20 pairs in 30 random-matrix levels, with two bands

A grain has 30 twofold levels at ε₁, …, ε₃₀ = 0, 0.5, 1.5, 2.3, 4.8, 5.2, 5.3, 8, 8.3, 9.5, 10.7, 11.7, 12, 13.5, 13.9, 15.4, 16.1, 16.6, 17.5, 18.5, 20, 20.7, 21.4, 22.8, 23.9, 24.5, 25.4, 26.4, 27.2, 29. With b_i† creating a pair in level i and n_i = b_i†b_i = 0 or 1, H = Σ 2ε_i n_i − Σ G_ij b_i†b_j, where G_ij = 0.5 among odd levels, 0.25 among even ones and −0.3 between the two. Bound the lowest energy E of 40 electrons that are all paired (3.0×10⁷ states).

Bounds are rounded outwards (lower ones down, upper ones up). Gaps come from the printed numbers.

The best single filling of 20 levels gives E ≤ 382.6 − 7.5 = 375.1. Second-order perturbation theory lowers that by 0.5²/5 + 0.3²/2.75 + 0.5²/7.8 + 0.5²/7.8 + … (200 terms) ≈ 1.145, to 373.955, which the bounds below show to be over E. ⟨H⟩ is linear in the positive matrix P_ij = ⟨b_i†b_j⟩ of trace 20, and a single pair's energies are ≥ −1.21, 0.73, 2.39, 4.34, 8.57, …, so E ≥ 20·(−1.21) = −24.20. Yang's cap of 20·11/30 = 22/3 on P's eigenvalues gives E ≥ (22/3)·(−1.21) + (22/3)·0.73 + (16/3)·2.39 ≥ 9.22.

Projected BCS gives E ≤ 372.624, a gain of 2.476 on the single filling, and gaps are shares of that. Minimizing ⟨H⟩ under more and more conditions that every state obeys (⪰ 0 marks a Gram matrix) gives lower bounds:
(1) P ⪰ 0, ⟨n_i⟩ ≤ 1 and Σ⟨n_i⟩ = 20 (465 moments, 0.3 s): E ≥ 218.458, gap 6226%. This optimum has |P(1,2)| = 1.00, above √((1 − ⟨n₁⟩)(1 − ⟨n₂⟩)) = √((1 − 1.00)(1 − 1.00)), which (2) forbids.
(2) Holes, ⟨b_i b_j†⟩ ⪰ 0 (465 moments, 0.3 s): E ≥ 371.239, gap 56%.
(3) Positive density matrices for all 435 sets of two levels (900 moments, 2 s): E ≥ 371.239, no gain to these digits.
(4) ⟨n_i n_j⟩ ⪰ 0 and Σ_j ⟨n_i n_j⟩ = 20⟨n_i⟩ (900 moments, 2 s): E ≥ 372.179, gap 18%.
(5) The 60 matrices ⟨m b_i†b_j + (1 − m) b_j b_i†⟩ ⪰ 0, with m = n_k or 1 − n_k and i, j ≠ k (900 moments, 5 s): E ≥ 372.179, no gain to these digits.
At (5), dropping (2) gives 372.123, (3) gives 371.262 and (4) gives 371.683.

Some of the moments at some of these optima (uncertified), beside the trial states':
optimum | (1) | (2) | (4) | projected BCS
⟨n₁⟩ | 1.00 | 0.99 | 1.00 | 1.00
⟨n₁₇⟩ | 1.00 | 0.81 | 0.93 | 0.94
⟨n₁₈⟩ | 0.55 | 0.86 | 0.95 | 0.96
⟨n₁₉⟩ | 0.80 | 0.61 | 0.87 | 0.89
⟨n₂₀⟩ | 0.26 | 0.56 | 0.82 | 0.86
⟨n₂₁⟩ | 0.36 | 0.44 | 0.23 | 0.19
⟨n₂₂⟩ | 0.14 | 0.35 | 0.10 | 0.07
⟨n₂₃⟩ | 0.26 | 0.36 | 0.11 | 0.09
⟨n₂₄⟩ | 0.09 | 0.09 | 0.03 | 0.03
⟨n₃₀⟩ | 0.04 | 0.01 | 0.01 | 0.01
P(20,1) | −0.51 | −0.05 | −0.02 | −0.02
P(20,19) | −0.46 | −0.42 | −0.13 | −0.11
P(20,21) | −0.31 | −0.48 | −0.29 | −0.21
P(20,22) | 0.19 | 0.42 | 0.22 | 0.14
P(20,30) | 0.10 | 0.08 | 0.04 | 0.04
P's top eigenvalue | 20.00 | 3.49 | 1.89 | 1.71

So E is 372.179 to 372.624, with the lower bound from step (4), whose own certificate isn't printed. Other sectors are bounded by separate runs of step (5) and of the trial states. With levels 20 and 21 blocked by single electrons (energy 18.5 + 20) and 19 pairs in the rest, the total is 375.394 to 375.506. Breaking that pair changes the energy by 2.770 to 3.327, against 1.5 without interaction. With levels 19 and 21 blocked by single electrons (energy 17.5 + 20) and 19 pairs in the rest, the total is 376.754 to 376.868. Breaking that pair changes the energy by 4.130 to 4.689, against 2.5 without interaction.